Effective mass along ∇y from the ground state's density, in a base-centred orthorhombic lattice with space group Cmcm

In the infinite continuum, H = −∇² + (∇²√ρ)/√ρ has ground state √ρ, where

ρ = 1 − 0.4 C₁ + 0.4 C₂
C₁ = cos x cos y
C₂ = cos x sin y sin z

The coordinates are the phases of the reciprocal basis vectors, in which ∇² = ∂x² + 0.75∂y² + 1.25∂z². For small k along ∇y the lowest band is φ|k|². Bound φ = m/m*, which is also a mean-field condensate's superfluid fraction at this density.

Bounds are rounded outwards (lower ones down, upper ones up). Percentages come from the printed numbers.

For periodic u, the state √ρ exp(iκ(y + u)) has energy κ²J, where J = ⟨ρ|∇(y + u)|²⟩ is a mean over the cell. The best u is exact to order κ², so φ = min J/0.75. Subdividing the cell proves 0.43 ≤ ρ ≤ 1.57, so φ ≥ 0.43. By Cauchy–Schwarz, any conserved current also gives a lower bound. A uniform one gives φ ≥ 1/⟨1/ρ⟩ ≥ 0.93, and straight streamlines (Leggett) the mean of each line's harmonic mean, φ ≥ 0.93. At fixed y, ρ averages to 1, so no u(y) improves on φ ≤ 1.

Any u has a residual r = ∇·ρ∇(y + u), and correcting it would lower J by exactly ⟨r (−∇·ρ∇)⁻¹ r⟩. Replacing ρ there by its extremes puts the minimum between J − R/0.43 and J − R/1.57, where R = ⟨r (−∇²)⁻¹ r⟩. These ten waves are needed, with −∇²f = tf:

wave | t | mean square
f₁ = cos x sin y | 1.75 | 1/4
f₂ = cos x cos y sin z | 3 | 1/8
f₃ = sin z | 1.25 | 1/2
f₄ = sin 2y | 3 | 1/2
f₅ = cos 2y sin z | 4.25 | 1/4
f₆ = cos 2x sin z | 5.25 | 1/4
f₇ = cos 2x sin 2y | 7 | 1/4
f₈ = sin 2y cos 2z | 8 | 1/4
f₉ = cos 2x cos 2y sin z | 8.25 | 1/8
f₁₀ = cos 2x sin 2y cos 2z | 12 | 1/8

∇y·∇C₁ = −0.75 f₁ and ∇y·∇C₂ = 0.75 f₂. So u = 0 has r = 0.3 f₁ + 0.3 f₂ and R = 0.3²×(1/4)/1.75 + 0.3²×(1/8)/3 ≈ 0.01661, giving 0.948 ≤ φ ≤ 0.986. Next vary u in f₁ and f₂.

−∇·(C₁∇f₁) = (3/8) f₄ + (7/8) f₇
−∇·(C₂∇f₁) = −(3/8) f₅ + (1/2) f₆ − (7/8) f₉
−∇·(C₁∇f₂) = (5/16) f₃ + (11/16) f₅ + (13/16) f₆ + (19/16) f₉
−∇·(C₂∇f₂) = (3/16) f₄ + (7/16) f₇ − (1/2) f₈ − (3/4) f₁₀

With coefficients c₁ and c₂, J = 0.75 − 0.15 c₁ − 0.075 c₂ + 0.4375 c₁² + 0.375 c₂². Near its minimum, u = 0.17 f₁ + 0.1 f₂ has J ≈ 0.73339 and
r = 0.0025 f₁ + 0.0125 f₃ + 0.018 f₄ + 0.053 f₅ − 0.0015 f₆ + 0.042 f₇ + 0.02 f₈ + 0.107 f₉ + 0.03 f₁₀.
Then R ≈ 0.000541 (its largest parts being 32% from f₉, 31% from f₅ and 12% from f₇), so 0.9761 ≤ φ ≤ 0.9774. The best u has the symmetry of ∇y·∇ρ, and all such waves up to a cutoff give:

symmetrized waves in u | J/0.75 ≤ | φ ≥ | φ ≤ | width/(1 − φ) | time
4 with t ≤ 3 | 0.97770 | 0.97634 | 0.97733 | 4.3% | 1 ms
9 with t ≤ 7.75 | 0.97739 | 0.97671 | 0.97720 | 2.1% | 0.9 ms
20 with t ≤ 13.25 | 0.977070 | 0.977051 | 0.977065 | 0.061% | 1 ms
44 with t ≤ 25.75 | 0.97706043 | 0.97705980 | 0.97706026 | 0.0020% | 2 ms

So 1.02347832 ≤ m*/m ≤ 1.02347881. Second order in ρ − 1 gives 1 − 0.01661/0.75, which is provably too high, by about 3.5% of 1 − φ. Along ∇x, φ lies in [0.9694, 0.9695], so that direction is heavier. Along ∇z, φ lies in [0.9913, 0.9914], so that direction is lighter.

Changing the modulation gives:

ρ | second order | certified φ
1 − 0.2 C₁ + 0.2 C₂ | 0.9945 | [0.9944, 0.9945]
1 + 0.4 C₂ | 0.9950 | [0.9949, 0.9950]
1 − 0.4 C₁ | 0.9829 | [0.9825, 0.9826]